Casimir inequalities for a spin-½ Heisenberg strip with two sites, one triangle and one square per cell

Each cell n ∈ ℤ has spins aₙ and bₙ of length ½ (ħ = 1), and

H = Σₙ [2 (aₙ·bₙ + aₙ·bₙ₊₁ + bₙ·aₙ₊₂) + 3 aₙ·aₙ₊₁].

Bound the ground-state energy per cell, e, in exact rationals by adding angular momenta.

Bounds and percentage ranges are rounded outwards (lower ends down, upper ends up), but a fraction's decimal after ≈ is rounded to the nearest. The gap and percentages come from the printed bounds.

Averaged over n, let x = ⟨aₙ·bₙ⟩, y = ⟨aₙ·aₙ₊₁⟩, z = ⟨aₙ·bₙ₊₁⟩ and u = ⟨bₙ·aₙ₊₂⟩, so that e = 2x + 3y + 2z + 2u. A block here is two groups of spins, with one coupling inside each and one between them. The pairs in a group of total length A add up to [A(A + 1) − Σs(s + 1)]/2, and groups of lengths A ≥ B have a scalar product in [−B(A + 1), AB]. A block's lowest level is a linear inequality on the means, and a linear program combines these.

Single bonds give x ≥ −3/4, y ≥ −3/4, z ≥ −3/4 and u ≥ −3/4, so e ≥ −3/2 − 9/4 − 3/2 − 3/2 = −27/4 = −6.75.

Blocks of three spins:
- (a₁ + a₂ + b₂)² ≥ 3/4 (spin ½ or more) puts its three pairs' sum at or above (3/4 − 3×3/4)/2, so x + y + z ≥ −3/4 (the last optimum had −9/4).
- a₃·(b₁ + a₂) ≥ −½×(1 + 1), so y + u ≥ −1 (was −3/2).
Then e = 2(x + y + z) + (y + u) + u ≥ −3/2 − 1 − 3/4 = −13/4 = −3.25. An optimal point is x = −1/4, y = −1/4, z = −1/4, u = −3/4. Such blocks of four, five or six gain nothing in x, y, z and u alone.

Bring in the uncoupled p = ⟨bₙ·aₙ₊₃⟩ and q = ⟨bₙ·bₙ₊₃⟩, which must cancel in the end:
- With b₁ + a₄ + b₄ of length ½ or 3/2, 3 a₃·(b₁ + a₄ + b₄) + b₁·a₄ + b₁·b₄ + a₄·b₄ is at least −9/4 − 3/4 = −3 or −15/4 + 3/4 = −3, so x + 3y + 3z + 3u + p + q ≥ −3.
- a₃·(b₁ + a₂ + b₃ + a₄) ≥ −½×(2 + 1), so x + 2y + u ≥ −3/2.
- a₃·(b₁ + a₂ + b₃) ≥ −½×(3/2 + 1), so x + y + u ≥ −5/4.
- With a₄ + b₄ of length 0 or 1, −2 b₁·(a₄ + b₄) + a₄·b₄ is at least 0 − 3/4 = −3/4 or −1 + 1/4 = −3/4, so x − 2p − 2q ≥ −3/4.
Then e = (2/3)(x + y + z) + (4/9)(x + 3y + 3z + 3u + p + q) + (1/3)(x + 2y + u) + (1/3)(x + y + u) + (2/9)(x − 2p − 2q) ≥ −1/2 − 4/3 − 1/2 − 5/12 − 1/6 = −35/12 ≈ −2.9167. An optimal point is x = −5/12, y = −1/4, z = −1/12, u = −7/12, p = 1/12, q = 1/12.

Bring in the uncoupled r = ⟨bₙ·aₙ₊₁⟩ and t = ⟨bₙ·bₙ₊₂⟩, which must cancel in the end:
- With b₁ + a₂ + b₃ of length ½ or 3/2, 3 a₃·(b₁ + a₂ + b₃) + b₁·a₂ + b₁·b₃ + a₂·b₃ is at least −9/4 − 3/4 = −3 or −15/4 + 3/4 = −3, so 3x + 3y + z + 3u + r + t ≥ −3.
- a₃·(b₁ + a₂ + a₄) ≥ −½×(3/2 + 1), so 2y + u ≥ −5/4.
- With a₂ + b₃ of length 0 or 1, −2 b₁·(a₂ + b₃) + a₂·b₃ is at least 0 − 3/4 = −3/4 or −1 + 1/4 = −3/4, so z − 2r − 2t ≥ −3/4.
Then e = (5/7)(x + y + z) + (2/7)(x + 3y + 3z + 3u + p + q) + (2/7)(3x + 3y + z + 3u + r + t) + (1/7)(x − 2p − 2q) + (2/7)(2y + u) + (1/7)(z − 2r − 2t) ≥ −15/28 − 6/7 − 6/7 − 3/28 − 5/14 − 3/28 = −79/28 ≈ −2.8214. An optimal point is x = −5/28, y = −11/28, z = −5/28, u = −13/28, p = 1/7, q = 1/7, r = 1/4, t = 1/28.

All two-group blocks of up to six among seven consecutive spins (ordered a₁, b₁, a₂, …), with 12 unknowns, give e ≥ −2.5789 from 11 inequalities, a separate certificate that is not printed. The uncoupled p, q, r and t were picked with hindsight, by trying subsets of the means in this program's certificate.

From above, take products of blocks in which two groups at full length are coupled to their least total spin. The projection theorem gives the moments, and a bond between blocks has their product. Periods of 1, 2, 3 and 4 cells were searched.
- Single spins, repeated every two cells: point a₁, b₂ up and b₁, a₂ down. Then x = −1/4, y = −1/4, z = 1/4 and u = −1/4, so e ≤ −5/4 = −1.25.
- Pairs, repeated every cell: couple a₁ with b₁ to a singlet, so that ⟨a₁·b₁⟩ = −3/4. Then x = −3/4, y = 0, z = 0 and u = 0, so e ≤ −3/2 = −1.5.
- Up to four spins, repeated every two cells: couple b₁ + a₂ (spin 1) with b₂ + a₃ (spin 1) to a singlet, so that, for example, ⟨b₁·b₂⟩ = −1/2. Then x = (0 − 1/2)/2 = −1/4, y = (0 − 1/2)/2 = −1/4, z = 0 and u = (−1/2 + 0)/2 = −1/4, so e ≤ −7/4 = −1.75.

Numerically, weighted clusters of 13 spins certify e ≥ −2.304 (2 s for the best cluster tried), and a matrix-product state of bond dimension 32 certifies e ≤ −2.236 (0.8 s). The gap between the rational bounds −2.5789 (from all two-group blocks) and −7/4 is 0.829, about 37% of |e| ≈ 2.236. By the numerical bounds, the rational lower bound's own error is 33 to 42% of that gap.

The matrix-product state has x = −0.160, y = −0.283, z = −0.049, u = −0.485, p = 0.162, q = 0.046, r = 0.206 and t = 0.081 (uncertified). Its excess over −79/28 is the sum of each inequality's slack times its multiplier:

inequality | slack | multiplier | product
x + y + z ≥ −3/4 | 0.258 | 5/7 | 0.184
x + 3y + 3z + 3u + p + q ≥ −3 | 0.597 | 2/7 | 0.171
3x + 3y + z + 3u + r + t ≥ −3 | 0.454 | 2/7 | 0.130
x − 2p − 2q ≥ −3/4 | 0.174 | 1/7 | 0.025
2y + u ≥ −5/4 | 0.199 | 2/7 | 0.057
z − 2r − 2t ≥ −3/4 | 0.127 | 1/7 | 0.018

These products, from the rounded means, add up to 0.585.

With coupling J on the x, z and u bonds, e = Jx + 3y + Jz + Ju. Keep to coupled pairs. Other blocks then matter too:
- a₂·(a₁ + a₃) ≥ −½×(1 + 1), so y ≥ −1/2.
- b₁·(a₁ + a₃) ≥ −½×(1 + 1), so x + u ≥ −1.
- b₂·(a₁ + a₄) ≥ −½×(1 + 1), so z + u ≥ −1.
- b₂·(a₁ + a₂ + a₄) ≥ −½×(3/2 + 1), so x + z + u ≥ −5/4.

J | optimal x, y, z, u | e ≥
0 to 1 | 0, −1/2, −1/4, −1/4 | −3/2 − (1/2)J
1 to 12 | −1/4, −1/4, −1/4, −3/4 | −3/4 − (5/4)J